From density inequalities to an energy bound: Lr⁴⁴⁺

The lawrencium ion Lr⁴⁴⁺ has 59 electrons and a fixed nucleus, with H = Σᵢ(−½∇ᵢ² − 103/rᵢ) + W (continuum, nonrelativistic, atomic units), where W sums 1/rᵢⱼ over 1711 pairs. A state with density ρ has kinetic energy T ≥ K∫ρ^(5/3) with K = 2.235 (Lieb–Thirring, with Frank, Hundertmark, Jex and Nam's constant), and ⟨W⟩ ≥ D(ρ) − C∫ρ^(4/3) with C = 1.68 (Lieb–Oxford), where D is the Hartree energy. Use them to bound Lr⁴⁴⁺'s lowest energy E.

Bounds are rounded outwards (lower ones down, upper ones up). Gaps and percentages come from the printed numbers.

The Hartree–Fock determinant [Kr] 4d¹⁰ 4f¹³ ²F° gives E ≤ −32502. It has T = 32502 against K∫ρ^(5/3) = 24192, and a repulsion 455 below its Hartree energy against the allowance C∫ρ^(4/3) = 995 (ρ spherically averaged). So Lieb–Thirring gives away 8310, or 26% of T, and Lieb–Oxford 540.

Without W, Lieb–Thirring gives E ≥ −1.471 × 103² × 59^(1/3) ≥ −60754, where the exact shells give −103²(2/2 + 8/8 + 18/18 + 31/32) ≥ −42105. To keep W, use D(ρ) ≥ ∫Vρ − D(σ), which drops D(ρ − σ) ≥ 0. Here σ is a sum of Gaussians of charges q and radii a, with the potential V = Σq erf(r/a)/r. Then E ≥ 59μ − D(σ) + ∫min[Kρ^(5/3) − Cρ^(4/3) − (103/r − V + μ)ρ], minimized over ρ at each point. With (q, a) = (0.82, 0.0046), (4.9, 0.022), (17.1, 0.069), (36.2, 0.19) and μ = −93, E ≥ −49140. That is still 7035 below the bare shells.

Instead, apply Lieb–Thirring only to a share ε of T, just to tame the concave term, and keep the rest exact. As f(ρ) = εKρ^(5/3) − Cρ^(4/3) ≥ −C²ρ/(4εK), that costs about εT + 59C²/(4εK) = 32502ε + 18.6/ε, which suggests ε ≈ 0.024. The full bound is best at ε = 0.024, which leaves 59 electrons in h = −0.488∇² − 103/r + V − C²/(0.096K), a shift of about 13.2. Then (q, a) = (1.2, 0.0082), (4.9, 0.032), (15.3, 0.086), (38, 0.24) gives D(σ) ≤ 8873.47 (the unrounded sum of self-energies near 70.1, 299, 1086, 2400 and cross terms near 201, 240, 214, 922, 868, 2573) and, per electron, the lower bounds 1s² −4817.57, 2s² −907.90, 2p⁶ −882.76, 3s² −287.38, 3p⁶ −275.02, 3d¹⁰ −252.00, 4s² −124.57, 4p⁶ −118.71, 4d¹⁰ −107.85, 4f¹³ −93.00, so E ≥ −24741.28 − 8873.47 ≥ −33615.

A better line under f is a tangent to its convex envelope g, taken at the local value of σ: f(ρ) ≥ g(σ) + g′(σ)(ρ − σ). For ε = 0.033, g = f above ρ = (C/(2εK))³ = 1477, where the determinant has about 16 electrons. Now h = −0.4835∇² − 103/r + V + g′(σ), with (q, a) = (0.17, 0.0044), (1.2, 0.01), (5.2, 0.034), (13.9, 0.087), (38.3, 0.23). The tables give its terms at a few radii (adding V's parts as rounded), and then its filled levels beside the unscreened ones.

r | σ | V | g′(σ)
0.01 | 107000 | 17 + 101 + 168 + 179 + 188 = 653 | 171
0.02 | 24900 | 8 + 60 + 155 + 177 + 187 = 587 | 39.4
0.05 | 6000 | 3 + 24 + 100 + 162 + 185 = 474 | −0.115
0.1 | 1480 | 2 + 12 + 52 + 125 + 177 = 368 | −9.56
0.2 | 285 | 0.8 + 6.0 + 26.0 + 69.4 + 149.6 = 251.8 | −9.57
0.5 | 5.01 | 0.3 + 2.4 + 10.4 + 27.8 + 76.4 = 117.3 | −9.57

subshell | electrons | −103²/(1.934n²) | determinant's orbital energy | level ≥
1s | 2 | −5486 | −4757 | −4697.35
2s | 2 | −1371 | −901 | −895.52
2p | 6 | −1371 | −876 | −873.46
3s | 2 | −610 | −282 | −283.40
3p | 6 | −610 | −269 | −272.24
3d | 10 | −610 | −247 | −251.38
4s | 2 | −343 | −117 | −121.94
4p | 6 | −343 | −111 | −116.41
4d | 10 | −343 | −99.6 | −105.96
4f | 13 | −343 | −84.4 | −91.09

With D(σ) ≤ 8841.87 (the unrounded sum of self-energies near 2.62, 57.4, 317, 886, 2544 and cross terms near 21.1, 29.1, 30.6, 31.9, 199, 215, 225, 873, 967, 2443) and ∫[σg′(σ) − g(σ)] ≤ 266.14, E ≥ −24326.65 − 8841.87 − 266.14 ≥ −33435. Other shares, with σ refitted, give:

ε | constant shift: E ≥ | tangent: E ≥ | gain
0.008 | −34637 | −34634 | 3
0.02 | −33636 | −33546 | 90
0.07 | −34729 | −33663 | 1066
0.1 | −35798 | −33926 | 1872

Evaluating each step in the determinant splits the gap (uncertified):

step | constant, ε = 0.024 | tangent, ε = 0.033
Lieb–Oxford | 540 | 540
Lieb–Thirring on εT | 199 | 274
replacing f by a line | 362 | 110
D(ρ − σ) | 1 | 1
the rest (orbital relaxation, mesh and rounding) | 11 | 8

The pointwise, constant and tangent bounds miss the determinant by 51%, 3.4% and 2.9% of its energy. In the last, Lieb–Oxford causes 58% of the gap. The bound −33435 closes 90% of the bare shells' gap. Onsager's smearing, which needs no share of T, gives the best bound, E ≥ −32937. The pointwise, constant and tangent bounds took 0.2, 0.6 and 4 seconds, but the constant one started from the σ of Onsager's bound, which took 3.